Magnetization steps of spins 1 on a sawtooth chain of 4 triangles

All 9 sites have spin s = 1. H = Σ J Sᵢ·Sⱼ over 12 bonds:
J = 1 on 1–2, 1–3, 2–3, 3–4, 3–5, 4–5, 5–6, 5–7, 6–7, 7–8, 7–9, 8–9
Bound the lowest energy E(S) of each total spin. With M the total Sᶻ, which M are provably the ground state's in H − hM?

Bounds on E(S) are rounded outwards (lower ones down, upper ones up), and the largest ε is rounded up. Gaps, steps and percentages come from the printed numbers.

The polarized state has E(9) = 12×1 = 12. A magnon Σ uᵢS⁻ᵢ lowers this by ε if εuᵢ = Σⱼ J sⱼ(uᵢ − uⱼ). Here Σⱼ J sⱼ is 2 on {1,2,4,6,8,9} and 4 on {3,5,7}, which leads to ε(ε − 3)²(ε³ − 7ε² + 11ε − 3)(ε³ − 11ε² + 35ε − 27) = 0. The largest ε is the top root of ε³ − 11ε² + 35ε − 27, just under 5.6555. With each spin split into 2s spins 1/2, magnons are bosons whose hard cores and SᶻSᶻ repulsion (J > 0) only raise the energy, so E(9 − k) ≥ 12 − 5.6555k, and ε is the saturation field.

For S = 5, split H − (7/3)M into solvable pieces, whose minima add up to a lower bound. S(A) sums the spins on the sites A, and a ⊗ b → c gives the sizes of two spins and of their sum. M′ is a piece's own M:
  (1/3) S₁·S₂ − (2/3)M′ is least at 1 ⊗ 1 → 1: (1/3)×(−1) − (2/3)×1 = −1; likewise S₈·S₉
  (1/9) S₃·S(1,2,4) − (1/3)M′ is least at 1 ⊗ 3 → 2: (1/9)×(−4) − (1/3)×2 = −10/9; likewise S₇·S(6,8,9)
  (2/9) S₃·S(1,2,4,5) is least at 1 ⊗ 4 → 3: (2/9)×(−5) = −10/9; likewise S₇·S(5,6,8,9)
  (1/9) S₅·S(3,7) is least at 1 ⊗ 2 → 1: (1/9)×(−3) = −1/3
  (1/3) S₅·S(4,6) − M′ is least at 1 ⊗ 2 → 2: (1/3)×(−1) − 1×2 = −7/3
  (1/3) S(1,2,3)² − (4/3)M′ is least at spin 1: (1/3)×2 − (4/3)×1 = −2/3; likewise S(7,8,9)²
  (1/3) S(3,4,5)² − (2/3)M′ is least at spin 0: (1/3)×0 − (2/3)×0 = 0; likewise S(5,6,7)²
Bonds in several pieces get their full J: 2/3 + 1/3 = 1 on 1–2, 4–5; 2/3 + 2/9 + 1/9 = 1 on 1–3, 3–4, 3–5 (and bonds equivalent by symmetry). The pieces' fields total 4/3 + 2/3 + 1/3 = 7/3 on 1, 2, 3, 7, 8, 9; 1 + 2/3 + 1/3 = 2 on 4, 6; 1 + 2×2/3 = 7/3 on 5. The field missing on single spins costs at most 2×(1/3)×1 = 2/3. Subtract the squares' s(s+1) terms, 8. The sum is −2×1 − 2×10/9 − 2×10/9 − 1/3 − 7/3 − 2×2/3 − 2/3 − 8 = −172/9, so at M = S, E(S) ≥ −172/9 + (7/3)S.

A moment bound minimizes ⟨H⟩ requiring only ⟨O†O⟩ ≥ 0 for spin polynomials O of a given degree (at degree 3, scalars and vectors on connected sites), and that S² acts as S(S+1) in the moments used. From degree 2 it also uses two facts about a sector's lowest state: ⟨[H, Sᵢ·Sⱼ×Sₖ]⟩ = 0, and ⟨[O, [H, O]]⟩ ≥ 0 for O = Σ c Sᵢ·Sⱼ. At S = 5 the sizes are 13 (<0.1 s), 181 (0.1 s) and 521 (0.3 s) moments. Certified bounds on E(S), with the pieces retuned for each S:
S | multiplets | magnons ≥ | pieces ≥ | degree 1 ≥ | degree 2 ≥ | degree 3 ≥ | trial ≤
8 | 8 | 6.344 | 6.000 | −2.069 | 6.242 | 6.344 | 6.345
7 | 36 | 0.689 | 0.333 | −6.392 | 1.410 | 1.574 | 1.584
6 | 111 | −4.967 | −4.000 | −9.067 | −2.663 | −2.470 | −2.449
5 | 258 | −10.622 | −7.445 | −10.334 | −6.102 | −6.062 | −6.058
4 | 468 | −16.278 | −9.667 | −11.250 | −7.727 | −7.463 | −7.415
3 | 672 | −21.933 | −11.000 | −11.810 | −8.880 | −8.572 | −8.408
2 | 750 | −27.589 | −12.000 | −12.001 | −9.672 | −9.451 | −9.398
1 | 603 | −33.244 | −12.000 | −12.001 | −10.086 | −9.807 | −9.763
0 | 232 | −38.900 | −12.000 | −12.001 | −10.040 | −9.770 | −9.748

Relative to the spectrum's width, about 12 + 9.763 = 21.763, the worst gaps to the trial energies are 134% for magnons (at S = 0), 12% for pieces (at S = 2), 39% for degree 1 (at S = 8), 2.2% for degree 2 (at S = 3) and 0.75% for degree 3 (at S = 3).

M = S is lowest wherever its trial energy − hS is below the lower bound − hS′ of every other spin S′. That proves these steps below saturation:
  M = 1 between h = −9.763 + 9.77 = 0.007 and −9.451 + 9.763 = 0.312
  M = 2 between h = −9.398 + 9.807 = 0.409 and −8.572 + 9.398 = 0.826
  M = 4 between h = −7.415 + 8.572 = 1.157 and −6.062 + 7.415 = 1.353
  M = 5 between h = −6.058 + 7.463 = 1.405 and −2.47 + 6.058 = 3.588
  M = 6 between h = −2.449 + 6.062 = 3.613 and 1.574 + 2.449 = 4.023
  M = 7 between h = 1.584 + 2.47 = 4.054 and 6.344 − 1.584 = 4.76
  M = 8 between h = 6.345 − 1.574 = 4.771 and 12 − 6.345 = 5.655
The widest of these, at 5/9 of the full M, spans 39% of the saturation field. The table leaves M = 0 and 3 undecided.